Shifting the density of three strictly correlated atoms on 9 sites of a triangular lattice

A finite lattice model has three atoms, at most one per site. Along two unit vectors at 60°, the sites are A (2,0), B (1,1), C (2,1), D (3,1), E (0,2), F (1,2), G (2,2), H (0,3), J (1,3):

    A
   B C D
  E F G
   H J

The soft-core pair energy 100/(1 + r⁶/27) is rounded to w = 96, 50, 30, 7 at squared distances r² = 1, 3, 4, 7. For 0 ≤ x ≤ 0.7 the mean occupations are ρ = A x, B 0.4, C 0.7 − x, D x, E 0.3, F 0.8 − x, G 0.4, H 0.2, J 0.2. A plan is a mixture of configurations (lists of occupied sites) with these means, and V(x) is the least mean repulsion of any plan.

The pair energies are
   B  C  D  E  F  G  H  J
A 96 96 50 30 50 30  7  7
B    96 30 96 96 50 50 30
C       96 50 96 96 30 50
D           7 50 96  7 30
E             96 30 96 50
F                96 96 96
G                   50 96
H                      96

Lower bounds. For a potential u on the sites, let c be the least of repulsion minus summed u over the 84 configurations. Averaging over a plan gives V(x) ≥ c + Σ u_i ρ_i(x), a line of slope u_A + u_D − u_C − u_F. Each u below is optimal at the stated x, and a configuration that attains c is in brackets.
1. At x = 0, u = (0, 66, 92, 0, 40, 132, 66, 20, 40) has c = 176 − 198 = −22 (AFG) and Σuρ = 246.8 − 224x, so V ≥ 224.8 − 224x.
2. At x = 0.7, u = (86, 109, 135, 86, 23, 86, 89, 0, 3) has c = 176 − 284 = −108 (ABG) and Σuρ = 250 − 49x, so V ≥ 142 − 49x.
3. Lines 1 and 2 cross at x ≈ 0.47, where u = (11, 40, 97, 11, 14, 100, 40, 0, 14) has c = 133 − 108 = 25 (ACH) and Σuρ = 186.9 − 175x, so V ≥ 211.9 − 175x.
4. Lines 1 and 3 cross at x ≈ 0.26, where u = (0, 66, 86, 0, 40, 126, 66, 26, 40) has c = 90 − 106 = −16 (AEG) and Σuρ = 239 − 212x, so V ≥ 223 − 212x.
5. Lines 2 and 3 cross at x ≈ 0.55, where u = (57, 83, 129, 57, 3, 89, 83, 0, 3) has c = 133 − 186 = −53 (ACH) and Σuρ = 229.4 − 104x, so V ≥ 176.4 − 104x.
6. Lines 1 and 4 cross at x = 0.15, where u = (6, 72, 92, 0, 46, 132, 66, 26, 40) has c = 90 − 118 = −28 (AEG) and Σuρ = 252.2 − 218x, so V ≥ 224.2 − 218x.
7. Lines 2 and 5 cross at x ≈ 0.63, where u = (69, 92, 135, 69, 6, 86, 89, 0, 3) has c = 176 − 250 = −74 (ABG) and Σuρ = 238.1 − 83x, so V ≥ 164.1 − 83x.
8. Lines 5 and 7 cross at x ≈ 0.59, where u = (63, 86, 132, 63, 3, 86, 86, 0, 3) has c = 133 − 195 = −62 (ACH) and Σuρ = 231.5 − 92x, so V ≥ 169.5 − 92x.

Upper bounds. At both ends, and wherever the highest line changes, a plan attains it:
x = 0: 0.3 BFG + 0.2 CEF + 0.2 CFH + 0.1 BCJ + 0.1 CEG + 0.1 CFJ costs 0.3·242 + 0.2·242 + 0.2·222 + 0.1·176 + 0.1·176 + 0.1·242 = 224.8.
Lines 1 and 6, x = 0.6/6 = 0.1: 0.2 BFG + 0.2 CFH + 0.1 AFG + 0.1 BCJ + 0.1 BDF + 0.1 CEF + 0.1 CEG + 0.1 CEJ costs 0.2·242 + 0.2·222 + 0.1·176 + 0.1·176 + 0.1·176 + 0.1·242 + 0.1·176 + 0.1·150 = 202.4.
Lines 6 and 4, x = 1.2/6 = 0.2: 0.2 BDF + 0.2 CFH + 0.1 AEG + 0.1 AFG + 0.1 BCJ + 0.1 BFG + 0.1 CEG + 0.1 CEJ costs 0.2·176 + 0.2·222 + 0.1·90 + 0.1·176 + 0.1·176 + 0.1·242 + 0.1·176 + 0.1·150 = 180.6.
Lines 4 and 3, x = 11.1/37 = 0.3: 0.2 AEG + 0.2 BDF + 0.2 CFH + 0.1 AFG + 0.1 BCJ + 0.1 BDJ + 0.1 CEG costs 0.2·90 + 0.2·176 + 0.2·222 + 0.1·176 + 0.1·176 + 0.1·90 + 0.1·176 = 159.4.
Lines 3 and 5, x = 35.5/71 = 0.5: 0.3 AEG + 0.2 BDF + 0.2 BDJ + 0.1 ACH + 0.1 AFG + 0.1 CDH costs 0.3·90 + 0.2·176 + 0.2·90 + 0.1·133 + 0.1·176 + 0.1·133 = 124.4.
Lines 5 and 8, x = 6.9/12 = 0.575: 0.3 AEG + 0.225 ADF + 0.2 BDJ + 0.125 BDH + 0.075 BCG + 0.025 ACH + 0.025 AGH + 0.025 CDH costs 0.3·90 + 0.225·150 + 0.2·90 + 0.125·87 + 0.075·242 + 0.025·133 + 0.025·87 + 0.025·133 = 116.6.
Lines 8 and 7, x = 5.4/9 = 0.6: 0.3 AEG + 0.2 ADF + 0.2 BDJ + 0.1 ADH + 0.1 BCG + 0.1 BDH costs 0.3·90 + 0.2·150 + 0.2·90 + 0.1·64 + 0.1·242 + 0.1·87 = 114.3.
Lines 7 and 2, x = 22.1/34 = 0.65: 0.3 AEG + 0.2 BDJ + 0.15 ADF + 0.15 ADH + 0.05 ABG + 0.05 BCD + 0.05 BDG + 0.05 BDH costs 0.3·90 + 0.2·90 + 0.15·150 + 0.15·64 + 0.05·176 + 0.05·222 + 0.05·176 + 0.05·87 = 110.15.
x = 0.7: 0.2 ADH + 0.2 AEG + 0.2 BDJ + 0.1 ABG + 0.1 ADE + 0.1 ADF + 0.1 BDG costs 0.2·64 + 0.2·90 + 0.2·90 + 0.1·176 + 0.1·87 + 0.1·150 + 0.1·176 = 107.7.
Mixing neighbouring plans attains it in between, so V is exact throughout. Its greatest sag below its end-to-end chord is 16.76, and relative to that the largest gap was 61% with 2 lines, 23% with 3 or 4, 5.0% with 5 or 6 and 0.77% with 7.

At a kink two potentials are optimal, so their difference stops a combination of counts n from fluctuating:
x | slope | in every optimal plan
0.1 | −224 → −218 | n(ABEH) = 1
0.2 | −218 → −212 | n(DGHJ) = 1
0.3 | −212 → −175 | n(ACD) = 1
0.5 | −175 → −104 | 57n(AD) + 54n(BG) + 43n(C) + 11n(H) = 111, and also n(AD) = 1
0.575 | −104 → −92 | 2n(AD) + n(BCG) − n(F) = 3
0.6 | −92 → −83 | 2n(ABD) + n(CEG) = 4
0.65 | −83 → −49 | n(ABDE) = 2
For any bias b between −175 and −104, V(x) − bx is least at x = 0.5.